Anticommutation bounds for Ising bonds with mixed axes in a field on a 16-site fragment of the simple cubic lattice

With Pauli matrices X, Y, Z on 16 sites, H is the sum of
2XᵢXⱼ on i–j = 1–2, 1–4, 2–7, 3–4, 6–13, 8–16, 9–10, 9–11, 13–15, 15–16
ZᵢZⱼ on i–j = 3–9, 4–5, 4–7, 4–11, 5–12, 10–12, 11–14, 13–14, 14–16
YᵢYⱼ on i–j = 6–7, 7–8, 7–14, 11–12
−Zᵢ on every site
Bound its lowest eigenvalue E₀.

Bounds, including those on the stars' eigenvalues, are rounded outwards (lower ones down, upper ones up). Percentages come from the printed bounds.

The 39 terms alone give E₀ ≥ −10×2 − 29×1 = −49. If strings P anticommute in pairs, (Σ cP)² = Σ c². Split H into such groups, and add up their minima:
  2X₁X₂ − Z₁ ≥ −√5
  2X₁X₄ − Z₄ ≥ −√5
  2X₂X₇ + Y₇Y₁₄ − Z₇ ≥ −√6
  2X₃X₄ − Z₃ ≥ −√5
  2X₆X₁₃ + Y₆Y₇ − Z₆ ≥ −√6
  2X₈X₁₆ + Y₇Y₈ − Z₈ ≥ −√6
  2X₉X₁₀ − Z₁₀ ≥ −√5
  2X₉X₁₁ + Y₁₁Y₁₂ − Z₁₁ ≥ −√6
  2X₁₃X₁₅ − Z₁₃ ≥ −√5
  2X₁₅X₁₆ − Z₁₅ ≥ −√5
  the 15 terms left, one by one, ≥ −15
So E₀ ≥ −6×√5 − 4×√6 − 15×1 ≥ −38.215.

Halving some terms between two groups does better:
  X₁X₂ − Z₁ ≥ −√2
  X₁X₂ − Z₂ ≥ −√2
  X₁X₄ + Z₄Z₅ ≥ −√2
  X₁X₄ − Z₄ ≥ −√2
  X₂X₇ + Z₄Z₇ + 0.5Y₆Y₇ ≥ −1.5
  X₂X₇ + 0.5Y₇Y₈ − Z₇ ≥ −1.5
  X₃X₄ + Z₃Z₉ ≥ −√2
  X₃X₄ − Z₃ ≥ −√2
  2X₆X₁₃ + 0.5Y₆Y₇ − Z₆ ≥ −√5.25
  X₈X₁₆ + Z₁₄Z₁₆ ≥ −√2
  X₈X₁₆ + 0.5Y₇Y₈ − Z₈ ≥ −1.5
  X₉X₁₀ + Z₁₀Z₁₂ ≥ −√2
  X₉X₁₀ − Z₉ ≥ −√2
  X₉X₁₁ + Z₄Z₁₁ + 0.5Y₁₁Y₁₂ ≥ −1.5
  X₉X₁₁ + 0.5Y₁₁Y₁₂ − Z₁₁ ≥ −1.5
  X₁₃X₁₅ + Z₁₃Z₁₄ ≥ −√2
  X₁₃X₁₅ − Z₁₃ ≥ −√2
  X₁₅X₁₆ − Z₁₅ ≥ −√2
  X₁₅X₁₆ − Z₁₆ ≥ −√2
  Z₁₁Z₁₄ + 0.5Y₇Y₁₄ ≥ −√1.25
  0.5Y₇Y₁₄ − Z₁₄ ≥ −√1.25
  the 4 terms left, one by one, ≥ −4
So E₀ ≥ −13×√2 − 5×1.5 − √5.25 − 4×1 − 2×√1.25 ≥ −34.413.

Or split H into stars, each with the field on a site and half of each of its bonds. Their lowest eigenvalues are at least −2.237 for {1,2,15}, −1.803 for {3,10}, −3.202 for {4}, −2 for {5}, −1.5 for {6,8}, −2.346 for {7}, −2.501 for {9,13,16}, −2.292 for {11}, −2.062 for {12} and −2.55 for {14}, so E₀ ≥ −35.272.

From above, take a stabilizer state with Z₁₂ = Z₁₄ = +1 and X₁X₂ = X₁X₄ = X₂X₇ = X₃X₄ = X₆X₁₃ = X₈X₁₆ = X₉X₁₀ = X₉X₁₁ = X₁₃X₁₅ = X₁₅X₁₆ = Z₅Z₁₂ = −1. Then Z₅ = Z₅Z₁₂·Z₁₂ = −1 (frustrated). The other 25 terms average 0, as each anticommutes with one of these (Z₃Z₉ with X₃X₄, Z₄Z₅ with X₁X₄, Z₄Z₇ with X₁X₄, Z₄Z₁₁ with X₁X₄, Z₁₀Z₁₂ with X₉X₁₀, Z₁₁Z₁₄ with X₉X₁₁, Z₁₃Z₁₄ with X₆X₁₃, Z₁₄Z₁₆ with X₈X₁₆, …). So E₀ ≤ −10×2 − 3×1 + 1 = −22.

A Lanczos vector on 65,536 states certifies E₀ ≤ −25.59086. Relative to that upper bound, the groups are 34% off, the stars 38% and the stabilizer state 14%. A moment bound minimizes ⟨H⟩ requiring only ⟨O†O⟩ ≥ 0, for O in the span of 1 and:
  the 48 single Paulis (198 moments after symmetry): E₀ ≥ −34.392, 34% off
  the 39 terms, knowing only which anticommute (Lovász): E₀ ≥ −33.782, 32% off
  the terms, with their true products (494 moments, 0.1 s): E₀ ≥ −27.470, 7.3% off
  + all strings on a site or bond (2592 moments, 5 s): E₀ ≥ −25.826, 0.92% off
  + products of touching terms (4101 moments, 19 s): E₀ ≥ −25.690, 0.39% off

Uncertified means of each type of term:
term | Lovász | last relaxation | a ground state
XX | −0.679 | −0.750 | −0.746
ZZ | −0.763 | −0.470 | −0.474
YY | −0.319 | −0.324 | −0.287
Z | 0.754 | 0.323 | 0.329